Relaxation rate of a facilitated spin chain

In equilibrium the sites of an infinite chain independently hold 0 or 1, with probabilities 1/4 and 3/4. Site i is redrawn at rate 1 if at least one of the sets {i + 1, i + 2} and {i − 2, i − 1, i + 2} holds only 1's, and is frozen otherwise. Bound the generator's gap Δ.

All bounds are rounded outwards (lower ones down, upper ones up). The percentage width comes from the printed bounds, as does the percentage after “at least”, which is rounded down.

Minus the generator is H = Σhᵢ, where hᵢ = g(1 − average over site i), and the rate g depends on the context, which is written with a dot for that site. A site with 11 on its right is always mobile, so that string can spread to free any site, and only constants are invariant.

On 2 free sites (in parentheses) between fixed ones, the nonzero blocks of H are
00(00,01,10,11)11 (and 2 more with this spectrum): [[3,−3,0,0], [−1,4,0,−3], [0,0,3,−3], [0,−1,−1,2]]/4, eigenvalues 0, 1/2, 1, 3/2
00(01,11)10 (and 6 more with this spectrum): [[3,−3], [−1,1]]/4, eigenvalues 0, 1
11(00,01,10,11)11: [[6,−3,−3,0], [−1,4,0,−3], [−1,0,4,−3], [0,−1,−1,2]]/4, eigenvalues 0, 1 (×2), 2

On 3 free sites, the slowest blocks of H are
00(000,001,010,011,100,101,110,111)11 (and 1 more with this spectrum): [[3,−3,0,0,0,0,0,0], [−1,4,0,−3,0,0,0,0], [0,0,3,−3,0,0,0,0], [0,−1,−1,5,0,0,0,−3], [0,0,0,0,3,−3,0,0], [0,0,0,0,−1,4,0,−3], [0,0,0,0,0,0,3,−3], [0,0,0,−1,0,−1,−1,3]]/4, characteristic polynomial x(2x − 1)(x − 1)(2x − 3)(8x² − 12x + 3)(8x² − 20x + 9), eigenvalues 0, (3 − √3)/4, 1/2, (5 − √7)/4, 1, …
00(001,011,101,111)10 (and 2 more with this spectrum): [[3,−3,0,0], [−1,4,0,−3], [0,0,3,−3], [0,−1,−1,2]]/4, eigenvalues 0, 1/2, 1, 3/2
01(000,001,010,011,100,101,110,111)11: [[3,−3,0,0,0,0,0,0], [−1,4,0,−3,0,0,0,0], [0,0,3,−3,0,0,0,0], [0,−1,−1,5,0,0,0,−3], [0,0,0,0,6,−3,−3,0], [0,0,0,0,−1,4,0,−3], [0,0,0,0,−1,0,4,−3], [0,0,0,−1,0,−1,−1,3]]/4, characteristic polynomial x(x − 1)²(256x⁵ − 1536x⁴ + 3392x³ − 3360x² + 1449x − 216), eigenvalues 0, 0.323, 0.566, 1 (×2), 1.23, …

Upper bounds. A test function Σₓe^(ikx)uₓ gives Δ ≤ f/S, its Dirichlet form over its variance, per site. Below, [w] is 1 where the string w occurs and 0 elsewhere. For u = [000000] at k = 0, f sums probability × rate × |change|² over one direction of each move that contributes: 00000(1→0)11 27/65536 × 1/4 × 1. S is the Fourier sum of the covariances at all distances, and both come from unrounded values. The best few distinct bounds from each length of string, with k the best multiple of π/2 or π/3 for each u:
u | mean | covariance at distance 0, 1, … | k | S | f | Δ ≤
[0] | 1/4 | 3/16 | 0 | 3/16 | 513/4096 | 171/256
[00] | 1/16 | 15/256, 3/256 | 0 | 21/256 | 189/4096 | 9/16
[10] | 3/16 | 39/256, −9/256 | π | 57/256 | 81/512 | 27/38
[000] | 1/64 | 63/4096, 15/4096, 3/4096 | 0 | 99/4096 | 27/4096 | 3/11
[010] | 3/64 | 183/4096, −9/4096, 27/4096 | π | 255/4096 | 81/4096 | 27/85
[0000] | 1/256 | 255/65536, 63/65536, 15/65536, 3/65536 | 0 | 417/65536 | 27/16384 | 36/139
[00000] | 1/1024 | 0.000976, 0.000243, 0.0000601, 0.0000143, … | 0 | 1695/1048576 | 27/65536 | 144/565
[000000] | 1/4096 | 0.000244, 0.0000610, 0.0000152, 3.76×10⁻⁶, … | 0 | 6813/16777216 | 27/262144 | 192/757
Optimizing u on 2, 3, 7, 9 sites (2, 4, 64, 256 parameters, 0.2 s) gives Δ ≤ 0.548, 0.257, 0.137, 0.119 at k = 0.

Lower bounds. Let εₘ be the least nonzero level of m consecutive terms with the worst fixed boundary. Terms more than 2 apart commute, so their products are ≥ 0, and ‖h‖ ≤ 1. Squaring the block and adding its translates, as Knabe did, then gives Δ ≥ (mεₘ − 2²)/(m − 2), which no length below makes positive. More flexibly, a semidefinite program makes Σᵢⱼhᵢhⱼ/(m − |i − j|) − γΣhᵢ/m + Y⊗1 − 1⊗Y ≥ 0 on the block, where Y acts on the excited states of m − 1 terms, within each class of strings that they connect. Over all translates Y cancels and only distant products are missing, so H² ≥ γH and Δ ≥ γ.
m | largest matrix | εₘ ≥ | that boundary | unknowns in Y | γ | seconds
3 | 8 | 0.3169 | 00…11 | 31 | fails (≈ −0.17) | 0.02
4 | 16 | 0.2316 | 00…11 | 156 | fails (≈ −0.041) | 0.04
5 | 32 | 0.1885 | 00…11 | 699 | 0.0424 | 0.4
6 | 64 | 0.1624 | 00…11 | 2967 | 0.0588 | 8
7 | 128 | 0.1449 | 00…11 | – | not run | 0.06
8 | 256 | 0.1325 | 00…11 | – | not run | 0.2

What mattered at m = 5. Each version of that inequality is limited by a worst block state (uncertified), whose products at distance 0, 1, … add up to about the best γ, in units of its energy. With Y = 0 it has 24, 17, 34, 12, 13% of its energy on successive terms, whereas Y forces equal shares.
version | % of its energy in the leading contexts | products by distance | γ
Y = 0 | 01·11: 58, 10·11: 20, 00·11: 12, 11·11: 9, the rest: 1 | 1.000, −0.386, −0.805, 0.038, 0.016 | none
no products beyond distance 2 | 01·11: 48, 11·11: 21, 10·11: 17, 00·11: 11, the rest: 3 | 1.000, −0.344, −0.792 | none
full | 01·11: 46, 00·11: 23, 10·11: 22, 11·11: 8, the rest: 1 | 1.0000, −0.3888, −0.6330, 0.0428, 0.0214 | 0.0424

So 0.0588 ≤ Δ ≤ 0.119, a width of 51% of the upper bound. The level ε₈ exceeds Δ by at least 11%.